Completing the square for LiH₄⁶⁺ as a square pyramid

Nuclei 1–4 (charge 1) are at height z = 0, 0.42 from the z axis, at azimuths 0°, 90°, 180° and 270°; nucleus 5 (charge 3) is at (0,0,0.72). They are held fixed. An electron in ℝ³, at distances r₁, …, r₅ from them, has H = −½Δ − 1/r₁ − 1/r₂ − 1/r₃ − 1/r₄ − 3/r₅ in atomic units. We bound its ground energy E from below by an inequality that holds point by point.

Bounds are rounded outwards (lower ones down, upper ones up). Gaps, and the percentages of them closed, come from the printed numbers.

For any real vector field F, ‖∇ψ + Fψ‖² ≥ 0 shows that E is at least the infimum of W = V + ½div F − ½|F|², V being H's potential. With unit vectors uᵢ pointing away from the nuclei, div uᵢ = 2/rᵢ. So F = u₁ + u₂ + u₃ + u₄ + 3u₅ cancels V exactly, but reaches |F| = 7 far away and proves only E ≥ −24.5.

The point group C₄v makes the sites within {1–4} equivalent. The distances are
site | to 1 | to 2 | to 3 | to 4 | to 5
1 | 0 | 0.594 | 0.84 | 0.594 | 0.834
5 | 0.834 | 0.834 | 0.834 | 0.834 | 0

Keep those cusps but let F = Σ fᵢuᵢ weaken with tᵢ = rᵢ/(rᵢ + 0.6). Then V + ½div F = Σ [(fᵢ − Zᵢ)/rᵢ + ½uᵢ·∇fᵢ], Zᵢ being the charges. Tuning the coefficients, and then searching among round ones nearby, gives
f₁ = 1 − 1.3t₁ − 2.4t₁² + 1.5t₁(t₂+t₄) − t₁t₃ + 0.7t₁t₅,
f₅ = 3 − 4.4t₅ − 3.2t₅² + 2.2t₅(t₁+t₂+t₃+t₄),
and the others by symmetry. Far away every t is 1, so Σ fᵢ = 4×0 + 4.2 = 4.2 and W = −8.82. At some nearer points, in floating point, with W from the two rounded columns before it:
point | all tᵢ | all fᵢ | V + ½div F | ½F² | W
centroid | 0.43 0.43 0.43 0.43 0.49 | 0.52 0.52 0.52 0.52 1.91 | −9.349 | 0.763 | −10.112
midway 1–2 | 0.33 0.33 0.53 0.53 0.56 | 0.69 0.69 0.36 0.36 1.62 | −8.091 | 1.929 | −10.020
midway 1–5 | 0.41 0.50 0.55 0.50 0.41 | 0.57 0.37 0.32 0.37 2.42 | −8.293 | 1.571 | −9.864
midway 1–3 | 0.41 0.41 0.41 0.41 0.55 | 0.55 0.55 0.55 0.55 1.62 | −8.806 | 1.319 | −10.125
0.6 beyond 1, seen from the centroid | 0.50 0.65 0.70 0.65 0.69 | 0.61 0.22 0.25 0.22 2.22 | −3.326 | 5.729 | −9.055
At a nucleus W stays finite, but can depend on the direction of approach: −9.02 ± 0.58 at 1 and −8.17 ± 0.04 at 5. The lowest value that a search finds is −10.132, at the distances 0.43, 0.43, 0.42, 0.42, 0.65 from the nuclei. Points prove nothing between them, so interval arithmetic covers space, up to symmetry, with about 40000 boxes, and proves W ≥ −10.14 in all of them and beyond. Hence E ≥ −10.14.

W is concave in the coefficients, so tuning them is a convex problem. The proved floors below come from unrounded coefficients, tuned with a penalty on their size and a margin far away to spare boxes; the last column is the optimum without those, on sample points and uncertified. If ten million boxes give no proof, the penalty is raised, and the table counts only the last try. Gaps are measured from the top of −9.7474 ≤ E ≤ −9.7408, which 18 Sturmian shells give in 2.5 s.
terms in fᵢ | coefficients | E ≥ | gap/(−E) | boxes | time | optimum
tᵢ | 2 | −15.1 | 55% | 1000 | 0.2 s | −15.0
up to tᵢ² | 4 | −12.5 | 28% | 4000 | 0.5 s | −12.3
up to tᵢ⁴ | 8 | −11.3 | 16% | 20000 | 0.6 s | −11.3
up to tᵢ², tᵢtⱼ | 8 | −10.13 | 4.0% | 70000 | 1.4 s | −10.07
up to tᵢ³, tᵢtⱼ | 10 | −9.92 | 1.8% | 200000 | 1.8 s | −9.90
up to tᵢ⁴, tᵢtⱼ, tᵢ²tⱼ, tᵢtⱼ² | 20 | −9.793 | 0.54% | 3000000 | 16 s | −9.792

From the optimum −12.3, two more powers of tᵢ close 39% of the gap, and the products tᵢtⱼ instead close 87%. Leaving out one product and its symmetric partners lowers the optimum −10.07 to −11.49 for t₁t₅ (0.834 apart), but widens the fourth row's optimal gap by under a fifth for t₁t₂ (0.594 apart) or t₁t₃ (0.84 apart).